The vorticity at which a superconducting ring nucleates in a non-uniform field

The linearized Ginzburg–Landau operator H = (−i∇ − A)² − 16r² acts on the continuum ring 1/2 < r < 1, with ∂ψ/∂r = 0 at r = 1/2 and ∂ψ/∂r = −½ψ at r = 1. The field is B = 10 − 8r², in the hole too, so A_φ = 5r − 2r³. Which angular factor e^(imφ) has the lowest level E, and what is E?

Bounds are rounded outwards (lower ones down, upper ones up). Gaps come from the printed numbers.

The enclosed flux is Φ = 5r² − 2r⁴ quanta, and sector m has the potential (m − Φ)²/r² − 16r². Since 1.125 ≤ Φ ≤ 3, any m < 1 or m > 3 has a higher potential everywhere than the nearer of those two, and can't be lowest. Put r = 1/2 + ½x and call the radial function f(x). For f > 0 obeying the boundary conditions, a sector's lowest level lies within the range of Hf/f (Barta). When its numerator and denominator are expanded in x^j(1 − x)^(n − j), with n the larger degree, Hf/f is a weighted mean of the ratios of their coefficients. Numerical solutions suggest separating the sectors at −7.4.

m = 2: Hf = [−(64 + 128x + 64x²)f″ − (64 + 64x)f′ − (15 + 480x + 184x² + 72x³ + 162x⁴ + 64x⁵ − 8x⁶ − 8x⁷ − x⁸)f]/(16 + 32x + 16x²), with f′(1) = −(1/4)f(1) and f′(0) = 0.
  f = 7 + 6x² − 6x³ + x⁴, f′ = 12x − 18x² + 4x³,
  Hf/f = (−873 − 3360x + 2078x² − 1630x³ − 397x⁴ − 256x⁵ − 668x⁶ + 572x⁷ + 277x⁸ − 64x⁹ − 34x¹⁰ + 2x¹¹ + x¹²)/(112 + 224x + 208x² + 96x³ − 80x⁴ − 64x⁵ + 16x⁶).
The ratios are −873/112 ≈ −7.79, −13836/1568 ≈ −8.82, −92500/10064 ≈ −9.19, −357710/39136 ≈ −9.14, −908092/102544 ≈ −8.86, −1612968/190336 ≈ −8.47, −2073088/256048 ≈ −8.10, −1956504/250976 ≈ −7.80, −1353568/177536 ≈ −7.62, −671808/88224 ≈ −7.61, −226944/29184 ≈ −7.78, −46592/5760 ≈ −8.09, −4352/512 ≈ −8.50, all below −7.4.

m = 1: Hf = [−(64 + 128x + 64x²)f″ − (64 + 64x)f′ − (63 + 224x + 120x² + 136x³ + 178x⁴ + 64x⁵ − 8x⁶ − 8x⁷ − x⁸)f]/(16 + 32x + 16x²).
  f = 19 + 8x² − 7x³, f′ = 16x − 21x²,
  Hf/f = (−2221 − 4640x + 1888x² + 97x³ − 2774x⁴ − 1464x⁵ − 320x⁶ + 886x⁷ + 531x⁸ + 8x⁹ − 48x¹⁰ − 7x¹¹)/(304 + 608x + 432x² + 144x³ − 96x⁴ − 112x⁵).
The ratios are −2221/304 ≈ −7.31, −29071/3952 ≈ −7.36, −166667/23232 ≈ −7.17, −558176/81552 ≈ −6.84, −1223760/189888 ≈ −6.44, −1860076/307664 ≈ −6.05, −2019420/353472 ≈ −5.71, −1582416/287472 ≈ −5.50, −884736/161872 ≈ −5.47, −336768/59968 ≈ −5.62, −77760/13120 ≈ −5.93, −8064/1280 ≈ −6.30, all above −7.4.

m = 3: Hf = [−(64 + 128x + 64x²)f″ − (64 + 64x)f′ + (161 − 736x − 248x² − 8x³ − 146x⁴ − 64x⁵ + 8x⁶ + 8x⁷ + x⁸)f]/(16 + 32x + 16x²).
  f = 35 + 74x² − 109x³ + 86x⁴ − 51x⁵ + 13x⁶, f′ = 148x − 327x² + 344x³ − 255x⁴ + 78x⁵,
  Hf/f = (−3837 − 12320x + 22882x² − 98341x³ + 104464x⁴ − 20619x⁵ − 21303x⁶ + 13850x⁷ − 7769x⁸ + 1558x⁹ + 1256x¹⁰ − 661x¹¹ − 218x¹² + 53x¹³ + 13x¹⁴)/(560 + 1120x + 1744x² + 624x³ − 928x⁴ + 192x⁵ − 48x⁶ − 400x⁷ + 208x⁸).
The ratios are −3837/560 ≈ −6.85, −66038/8960 ≈ −7.37, −486445/67264 ≈ −7.23, −2181385/312752 ≈ −6.97, −6831432/1001920 ≈ −6.82, −15841168/2330832 ≈ −6.80, −27784020/4049280 ≈ −6.86, −37002868/5325776 ≈ −6.95, −37256064/5320656 ≈ −7.00, −28068752/4012592 ≈ −7.00, −15550080/2245632 ≈ −6.92, −6152384/903040 ≈ −6.81, −1651328/246272 ≈ −6.71, −271616/40704 ≈ −6.67, −20992/3072 ≈ −6.83, all above −7.4.

So the ground state has m = 2. Polynomials fitted to flatten Hf/f about the numerical energies, checked exactly, for it and for m = 3, which lies about 1.32 higher:
degree | E ≥ | E ≤ | m = 3 level ≥ | ≤ | E's gap/splitting | seconds
3 | −9.0 | −6.6 | −9.0 | −3.2 | 1.8 | 0.01
4 | −8.8 | −7.5 | −8.0 | −5.6 | 0.98 | 0.009
6 | −8.226 | −8.156 | −6.99 | −6.76 | 0.053 | 0.02
8 | −8.1951 | −8.1899 | −6.885 | −6.867 | 0.0039 | 0.03
11 | −8.192605 | −8.192545 | −6.87615 | −6.87589 | 4.5e-5 | 0.03
15 | −8.19257501 | −8.19257488 | −6.87601670 | −6.87601605 | 9.8e-8 | 0.05

The candidate sectors' lowest levels are about −6.152 (m = 1), −8.193 (m = 2) and −6.876 (m = 3).

The lowest sector as B is scaled:
factor | m | lower | upper
0.3 | 1 | −8.4748 | −8.4747
0.55 | 1 | −8.5647 | −8.5646
0.85 | 2 | −8.2772 | −8.2771
1 | 2 | −8.1926 | −8.1925
1.1 | 2 | −7.9370 | −7.9369
So E is lower at factor 0.55 than at 0.3, although the field is stronger.